Enclosing the natural occupation numbers of GeCl⁺

GeCl⁺ has a bond of 2.08 Å, with z pointing from Ge to Cl. Ĥ is the Coulomb Hamiltonian of 10 electrons (38 more are frozen) in 8 orbitals: 10σ² 11σ² 5π⁴ 12σ² of Hartree–Fock (RHF) in cc-pVTZ, and the 3 virtual combinations closest to the STO-3G space. Its rounded integrals define a finite-basis problem, not the continuum one. Energies are in mEh, with totals counted from E(RHF) = −2534.687 Eh. The Fock levels are 10σ −1340 (87% on Cl), 11σ −895 (57% on Ge), 5π −713 (92% on Cl), 12σ −683 (61% on Ge), 6π −191 (92% on Ge) and 13σ 19 (70% on Ge). Percentages are uncertified weights of orbitals on atoms and, below, of vectors in excitations i → a of the RHF determinant (only the largest are listed).

ψ is the lowest of 328 ¹A₁ states (in C₂v), and n₁ ≥ … ≥ n₈ are the eigenvalues of its spin-summed one-electron density matrix. Given sharp floors L under its energy and β under the next level, bound them from the energies E and occupations of trial states φ: configuration interaction truncated by excitation rank. Bounds are rounded outwards. Widths are taken from the printed bounds; other table entries, intermediate steps and diagnostics use unrounded values.

As an exception, sums of occupations come from their rounded bounds. The margin (±) from Weyl's inequality is rounded up.

The second ¹A₁ level (88% 5π → 6π), rounded down, is β = 183. A verified Cholesky factorization of Ĥ − β plus a rank-one term proves that only ψ lies below it (this step needs the whole matrix, and is not timed below). A converged Temple bound gives L ≈ −46.899. By Eckart, the angle between φ and ψ has sin²θ ≤ (E − L)/(β − L). Half of any orbital's occupation is a probability, sin²α, and no measurement separates two states by more than their angle, so α moves by at most θ. By min–max this holds for each n_k.

CISD lies 3.1267 above L, so θ ≤ arcsin √(3.1267/229.899) ≈ 0.1169. Its n₆ = 0.0351 has α = 0.1329, so ψ's lies between 2 sin²(0.1329 − θ) and 2 sin²(0.1329 + θ), in [0.0005, 0.1222]. Its n₅ = 1.9418 has α = 1.3994, so ψ's lies between 2 sin²(1.3994 − θ) and 2 sin²(1.3994 + θ), in [1.838, 1.995]. Weyl's inequality with the trace distance gives only n₆ = 0.0351 ± 0.234, which does not even prove it positive. The last column divides by the uncertified true n₆ = 0.0421.
φ | dimension | ms to find φ | E − L | θ ≤ | true θ (uncertified) | n₅ of φ | of ψ | n₆ of φ | of ψ | width/n₆
RHF | 1 | <0.1 | 46.9 | 0.469 | 0.25 | 2 | [1.591, 2] | 0 | [0, 0.409] | 9.7
CISD | 44 | 0.6 | 3.13 | 0.117 | 0.051 | 1.9418 | [1.838, 1.995] | 0.0351 | [0.0005, 0.1222] | 2.9
CISDT | 127 | 1 | 0.878 | 0.0619 | 0.023 | 1.9401 | [1.890, 1.975] | 0.0397 | [0.012, 0.082] | 1.7
CISDTQ | 251 | 6 | 0.0345 | 0.0123 | 0.0037 | 1.9365 | [1.927, 1.945] | 0.0420 | [0.035, 0.050] | 0.36
CISDTQ5 | 309 | 8 | 0.00144 | 0.00251 | 0.00065 | 1.9365 | [1.9346, 1.9383] | 0.0421 | [0.0406, 0.0436] | 0.071

With CISDTQ5's θ ≤ 0.00251:
occupation | φ's natural orbital | in φ | α | in ψ
n₁ | 91% 10σ | 1.9996 | 1.5559 | [1.99939, 1.99970]
n₂, n₃ | 100% 5π | 1.9851 | 1.4843 | [1.9841, 1.9860]
n₄ | 63% 11σ | 1.9818 | 1.4752 | [1.9808, 1.9828]
n₅ | 71% 12σ | 1.9365 | 1.3916 | [1.9346, 1.9383]
n₆, n₇ | 100% 6π | 0.0421 | 0.1456 | [0.0406, 0.0436]
n₈ | 100% 13σ | 0.0278 | 0.1183 | [0.0266, 0.0291]

The weak occupations, from n₆ on, add up to [0.1078, 0.1163], while 10 less the others gives [0.1072, 0.1171]. Between 0.02 and 1.98, a common rule for choosing active orbitals, lie n₅ to n₈, and provably no others. Lowering L by 0.1 would widen n₆ to [0.030, 0.056], by 1 to [0.012, 0.089] and by 10 to [0, 0.237].

Varying Ge–Cl, with new orbitals, CISDTQ5 gives:
Ge–Cl | E − L | β − L | θ ≤ | n₅ of φ | of ψ | n₆ of φ | of ψ
1.80 Å | 0.00140 | 310 | 0.00213 | 1.9417 (12σ) | [1.9402, 1.9432] | 0.0385 (6π) | [0.0373, 0.0397]
2.08 Å | 0.00144 | 230 | 0.00251 | 1.9365 (12σ) | [1.9346, 1.9383] | 0.0421 (6π) | [0.0406, 0.0436]
2.40 Å | 0.000535 | 156 | 0.00186 | 1.9291 (12σ) | [1.9277, 1.9305] | 0.0503 (13σ) | [0.0491, 0.0515]
2.80 Å | 0.000278 | 89 | 0.00177 | 1.8931 (12σ) | [1.8915, 1.8948] | 0.1075 (13σ) | [0.1058, 0.1091]
3.30 Å | 0.000259 | 40 | 0.00256 | 1.7309 (12σ) | [1.7273, 1.7344] | 0.2737 (13σ) | [0.2702, 0.2773]

So n₆ rises at each step from 1.80 Å to 3.30 Å.